Making a bootstrap see the offset charge of a loop of four Josephson junctions

Superconducting islands 1, 2 and 3 and the ground, 0, are joined by the junctions 1–0 (area 0.75), 1–2, 2–3 and 3–0. A junction of the default area, 1, has capacitance C and Josephson energy 0.25, in units of e²/2C. H = 4(n − g)ᵀc⁻¹(n − g) + V, where c is the capacitance matrix in units of C, nⱼ = −i ∂/∂φⱼ counts Cooper pairs, with no cut-off, the offset charges are g = (0.1, 0, 0.5), and
  V = −0.1875 cos φ₁ − 0.25 cos φ₃ − 0.25 cos(φ₁ − φ₂) − 0.25 cos(φ₂ − φ₃).
Bound the ground energy E₀.

Bounds, including those on the charging energy, ε and the shift, are rounded outwards (lower ones down, upper ones up). Gaps and percentages come from the printed numbers.

Here c = [1.75, −1, 0; −1, 2, −1; 0, −1, 2], so the charging energy at g = 0 is (48n₁² + 64n₁n₂ + 32n₁n₃ + 56n₂² + 56n₂n₃ + 40n₃²)/13. With the offsets it is (1200n₁² + 1600n₁n₂ + 800n₁n₃ + 1400n₂² + 1400n₂n₃ + 1000n₃² − 640n₁ − 860n₂ − 1080n₃ + 302)/325. With uⱼ = exp(iφⱼ), n − g has the same commutators as n, so squares alone can't prove more than the ground energy at g = 0. But charges are integers, which makes each of these products P nonnegative:
  n₁(n₁ − 1), n₂(n₂ − 1), n₃(n₃ − 1), (n₁ + n₂)(n₁ + n₂ − 1), (n₁ + n₃)(n₁ + n₃ − 1), (n₂ + n₃)(n₂ + n₃ − 1), (n₁ − n₃)(n₁ − n₃ + 1), (n₁ − n₂)(n₁ − n₂ − 1), (n₂ − n₃)(n₂ − n₃ + 1), (n₁ + n₂ + n₃)(n₁ + n₂ + n₃ − 1)

Subtracting
  0.1n₁(n₁ − 1) + 0.9n₃(n₃ − 1) + 0.1(n₁ + n₂)(n₁ + n₂ − 1) + 0.9(n₂ + n₃)(n₂ + n₃ − 1) + 0.7(n₁ + n₂ + n₃)(n₁ + n₂ + n₃ − 1)
leaves the charging energy (1815n₁² + 2160n₁n₂ + 690n₁n₃ + 1695n₂² + 720n₂n₃ + 375n₃² − 695n₁ − 615n₂ − 535n₃ + 604)/650, which is at least 0.6251 for all real n. Its offset can only raise the energy, so E₀ ≥ 0.6251 + min ε, where ε is the local energy of any exp F under (363n₁² + 432n₁n₂ + 138n₁n₃ + 339n₂² + 144n₂n₃ + 75n₃²)/130 + V. Take
  F = 0.07 cos φ₁ + 0.31 cos φ₃ + 0.11 cos(φ₁ − φ₂) + 0.11 cos(φ₂ − φ₃)
  ∂₁F = −0.07 sin φ₁ − 0.11 sin(φ₁ − φ₂)
  ∂₂F = 0.11 sin(φ₁ − φ₂) − 0.11 sin(φ₂ − φ₃)
  ∂₃F = −0.31 sin φ₃ + 0.11 sin(φ₂ − φ₃)
  ε = (−155202 + 20700 cos φ₁ − 24684 cos φ₂ − 185000 cos φ₃ + 17787 cos 2φ₁ + 29946 cos(φ₁ + φ₃) − 58986 cos(φ₁ − φ₃) − 56000 cos(φ₁ − φ₂) − 56000 cos(φ₂ − φ₃) + 72075 cos 2φ₃ + 22638 cos(2φ₁ − φ₂) + 22638 cos(φ₁ + φ₂ − φ₃) − 24684 cos(φ₁ − φ₂ + φ₃) + 2046 cos(φ₁ − φ₂ − φ₃) + 2046 cos(φ₂ − 2φ₃) + 32670 cos(2φ₁ − 2φ₂) + 29040 cos(φ₁ − 2φ₂ + φ₃) + 32670 cos(2φ₂ − 2φ₃))/2600000
A sum of squares proves ε ≥ −0.19, so E₀ ≥ 0.4351. On the charge states (−1, 0, 1), (0, −1, 2), (0, 0, 0), (0, 0, 1), (0, 1, 0), (1, −1, 1),
  H = [1262/325, 0, 0, −0.09375, 0, 0; 0, 1602/325, 0, −0.125, 0, 0; 0, 0, 302/325, −0.125, 0, 0; −0.09375, −0.125, −0.125, 222/325, −0.125, −0.125; 0, 0, 0, −0.125, 842/325, 0; 0, 0, 0, −0.125, 0, 842/325],
and the vector (0.03, 0.03, 0.39, 1, 0.06, 0.06) gives E₀ ≤ 0.612.

Level L imposes ⟨O†O⟩ ≥ 0 on products of up to L of V's exponentials, or up to L − 1 and one charge, and ⟨O†PO⟩ ≥ 0 on products of up to L − 1. The duals are checked exactly. The gap is the distance to the best upper bound, relative to the shift E₀(g) − E₀(0) ≈ 0.634.

L | free moments | lower bound without P | with P | gap | seconds
1 | 38 | −0.09 | 0.48 | 0.19 | 0.07
2 | 340 | −0.03549 | 0.59799 | 9.0×10⁻⁴ | 9

A trial state with all |nⱼ| ≤ 9 gives E₀ ≤ 0.59856. At g = 0, the last bound without P and a similar trial state put E₀(0) in [−0.03549, −0.03536], so the shift lies in [0.63335, 0.63405].

kept at level 2 (selected cases) | lower bound | part of the full gain
no P | −0.0355 | 0%
only ⟨P⟩ ≥ 0 | 0.5559 | 93.4%
only single islands' P | 0.4394 | 75.0%
only P = n₁(n₁ − 1) | −0.0130 | 3.6%
only P = n₂(n₂ − 1) | −0.0355 | 0%
only P = n₃(n₃ − 1) | 0.4166 | 71.4%
only P = (n₁ + n₂)(n₁ + n₂ − 1) | −0.0130 | 3.6%
only P = (n₁ + n₃)(n₁ + n₃ − 1) | 0.1315 | 26.4%
only P = (n₂ + n₃)(n₂ + n₃ − 1) | 0.4166 | 71.4%
only P = (n₁ + n₂ + n₃)(n₁ + n₂ + n₃ − 1) | 0.3227 | 56.6%
everything | 0.5979 | 100%

The last optimum without P has ⟨n⟩ = g, and its least ⟨P⟩ is ⟨n₃(n₃ − 1)⟩ = −0.24, which no integer charge allows.

As the first offset varies:

g₁ | E₀, from level 2 and a trial state
0 | [0.61219, 0.61263]
0.2 | [0.60600, 0.60671]
0.3 | [0.67305, 0.67388]
0.4 | [0.8060, 0.8071]